A one-dimensional atom A₃BC with contact forces

The real line holds three bosons A of mass 5 and charge −1, one particle B of mass 1 and charge 1 and a fixed centre C of charge 1. H = Σpᵢ²/2mᵢ + Σgᵢⱼδ(xᵢ − xⱼ) over ten pairs (ħ = 1), with the charges' products g(AA) = 1, g(AB) = −1, g(AC) = −1 and g(BC) = 1. Is A₃BC stable, and where is the bottom E of its spectrum?

Decimal bounds, including those on the margin of stability, are rounded outwards (lower ones down, upper ones up). Percentages come from the printed bounds.

A pair of reduced mass μ has the cusp exp(−κ|x|), with κ = −μg: κ(AA) = −1 × 5/2 = −5/2, κ(AB) = 1 × 5/6 = 5/6, κ(AC) = 1 × 5 = 5 and κ(BC) = −1 × 1 = −1. So AB is bound at −½ × 5/6 × 1 = −5/12 and AC is bound at −½ × 5 × 1 = −5/2.

Share each particle's kinetic energy equally among its attractive pairs (two for A, three for B), which then have reduced masses μ(AB) = 30/13 and μ(AC) = 10. Dropping the AA and BC repulsion leaves E ≥ −Σμg²/2 = −240/13 ≥ −18.4616.

Barta: E is at least the least Hψ/ψ of any positive ψ. The product ψ of the ten cusps cancels every δ, and decays in each gap at the rate a = Σκ of the pairs spanning it. With vᵢ = −∂ᵢ ln ψ/mᵢ, the ten orderings up to reflection have
ordering | a | v | Hψ/ψ = −Σ½mv² | probability
AAABC | 5/6, 20/3, 35/2, 14 | −1/6, −7/6, −13/6, 7/2, 0 | −64/3 | 0.0006
AAACB | 5/6, 20/3, 35/2, 3/2 | −1/6, −7/6, −13/6, 0, 3/2 | −49/3 | 0.0053
AABAC | 5/6, 20/3, 29/6, 14 | −1/6, −7/6, 11/6, −11/6, 0 | −122/9 | 0.0021
AABCA | 5/6, 20/3, 29/6, 5/6 | −1/6, −7/6, 11/6, 0, 1/6 | −47/9 | 0.0345
AACAB | 5/6, 20/3, 2/3, 3/2 | −1/6, −7/6, 0, −1/6, 3/2 | −14/3 | 0.1389
AACBA | 5/6, 20/3, 2/3, 5/6 | −1/6, −7/6, 0, −1/6, 1/6 | −32/9 | 0.2501
ABAAC | 5/6, 2/3, 29/6, 14 | −1/6, 1/6, −5/6, −11/6, 0 | −92/9 | 0.0205
ABACA | 5/6, 2/3, 29/6, 5/6 | −1/6, 1/6, −5/6, 0, 1/6 | −17/9 | 0.3450
ACAAB | 5/6, 29/6, 2/3, 3/2 | −1/6, 0, 5/6, −1/6, 3/2 | −3 | 0.1916
BAAAC | 3/2, 2/3, 29/6, 14 | −3/2, 1/6, −5/6, −11/6, 0 | −34/3 | 0.0114
The least value, in AAABC, proves E ≥ −64/3 ≥ −21.3334. The probabilities go as 1/Πa, and averaging with their unrounded values gives E ≤ −5449/1598 ≤ −3.4098.

The v need not be a gradient. Squaring ∂ᵢ + mᵢvᵢ proves E ≥ −max Σ½mv² whenever the separation speeds of two neighbours, before and after their exchange, add up to at least −2g: −2 for AA, 2 for AB, 2 for AC and −2 for BC. The centre C keeps v = 0. The optimum rounds to this, with v reversed and negated in mirror images.
ordering | v | Σ½mv²
AAABC | 0.01, 0.01, −0.81, 2.62, 0 | 5.07295
AAACB | 0, −0.35, −1.35, 0, 0.62 | 5.0547
AABAC | 0, −0.95, 0.38, −1.05, 0 | 5.0847
AABCA | 0, −0.85, 1.45, 0, 0.95 | 5.11375
AACAB | −0.08, −1.08, 0, 0.65, 1.49 | 5.0983
AACBA | −0.24, −1.24, 0, −0.55, 0.61 | 5.0695
ABAAC | −0.89, −0.73, −0.06, −1.06, 0 | 5.0647
ABACA | −0.73, −0.46, −0.76, 0, 0.94 | 5.09105
ACAAB | −0.8, 0, 0.92, −0.08, 1.65 | 5.09325
BAAAC | −1.54, 0.3, −0.2, −1.2, 0 | 5.1108
In ACAAB, for instance, AC has 0.8 + 1.2 = 2 with CAAAB, CA has 0.92 + 1.08 = 2 with AACAB, AA has 2 × (−1) = −2 and AB has 1.73 + 0.27 = 2 with ACABA. Hence E ≥ −5.11375.

For an upper bound, let the rate in a gap depend freely on the two groups that it separates: a = 2.3 for A–A₂BC, 1.5 for B–A₃C, 12.4 for C–A₃B, 7.5 for A₂–ABC, 2.2 for AB–A₂C, 6.1 for AC–A₂B and 15 for BC–A₃.
ordering | probability, rounded to sum to 1 | v | Σ½mv² | contacts Σga
AAABC | 0.0039 | −0.46, −1.04, −1.5, 2.6, 0 | 12.24 | 2.3 + 7.5 − 15 + 12.4 = 7.2
AAACB | 0.0326 | −0.46, −1.04, −1.5, 0, 1.5 | 9.983 | 2.3 + 7.5 − 15 + 1.5 = −3.7
AABAC | 0.0097 | −0.46, −1.04, 1.4, −1.26, 0 | 8.182 | 2.3 − 7.5 − 6.1 − 12.4 = −23.7
AABCA | 0.0522 | −0.46, −1.04, 1.4, 0, 0.46 | 4.742 | 2.3 − 7.5 + 6.1 − 2.3 = −1.4
AACAB | 0.2221 | −0.46, −1.04, 0, 0.14, 1.5 | 4.407 | 2.3 − 7.5 − 2.2 − 1.5 = −8.9
AACBA | 0.1448 | −0.46, −1.04, 0, −0.1, 0.46 | 3.767 | 2.3 − 7.5 + 2.2 − 2.3 = −5.3
ABAAC | 0.0330 | −0.46, 0.1, −0.78, −1.26, 0 | 6.024 | −2.3 − 2.2 + 6.1 − 12.4 = −10.8
ABACA | 0.1781 | −0.46, 0.1, −0.78, 0, 0.46 | 2.584 | −2.3 − 2.2 − 6.1 − 2.3 = −12.9
ACAAB | 0.2730 | −0.46, 0, 0.78, 0.14, 1.5 | 3.224 | −2.3 − 6.1 + 2.2 − 1.5 = −7.7
BAAAC | 0.0506 | −1.5, −0.14, −0.78, −1.26, 0 | 6.664 | −1.5 + 2.2 + 6.1 − 12.4 = −5.6
The unrounded entries give E ≤ −4.0768, and sums of 3, 8 and 24 such functions, with identical particles told apart and then symmetrized, give −4.1953, −4.2725 and −4.3086 (4.3 s).

Against E ≤ −4.3086, relative gaps are 328% for shared kinetic energy, 395% for Barta and 18% for the unrounded v, whose bound is −5.0890 (30 ms). Dropping the AA repulsion lowers that to −9.080. Dropping the BC repulsion lowers that to −6.081. Uncertified, the optimum's multipliers (and the trial state) give probability 0.195 (0.236) to ACAAB, 0.194 (0.221) to AACAB and 0.088 (0.168) to ABACA, the trial state's three likeliest orderings, while ⟨δ⟩ is 0.31 (0.74) for AA, 1.02 (0.90) for AB, 2.89 (2.96) for AC and 0.61 (0.73) for BC.

The same bound on the fragments gives thresholds of at least −4.0174 for A + A₂BC, at least −3.9590 for B + A₃C, at least −3.8890 for AB + A₂C, at least −3.5037 for AC + A₂B, at least −2.5651 for A₂ + ABC, at least −1.5432 for C + A₃B and 0 for BC + A₃. So A₃BC is stable, by at least 0.2912, or about 6.8% of |E|.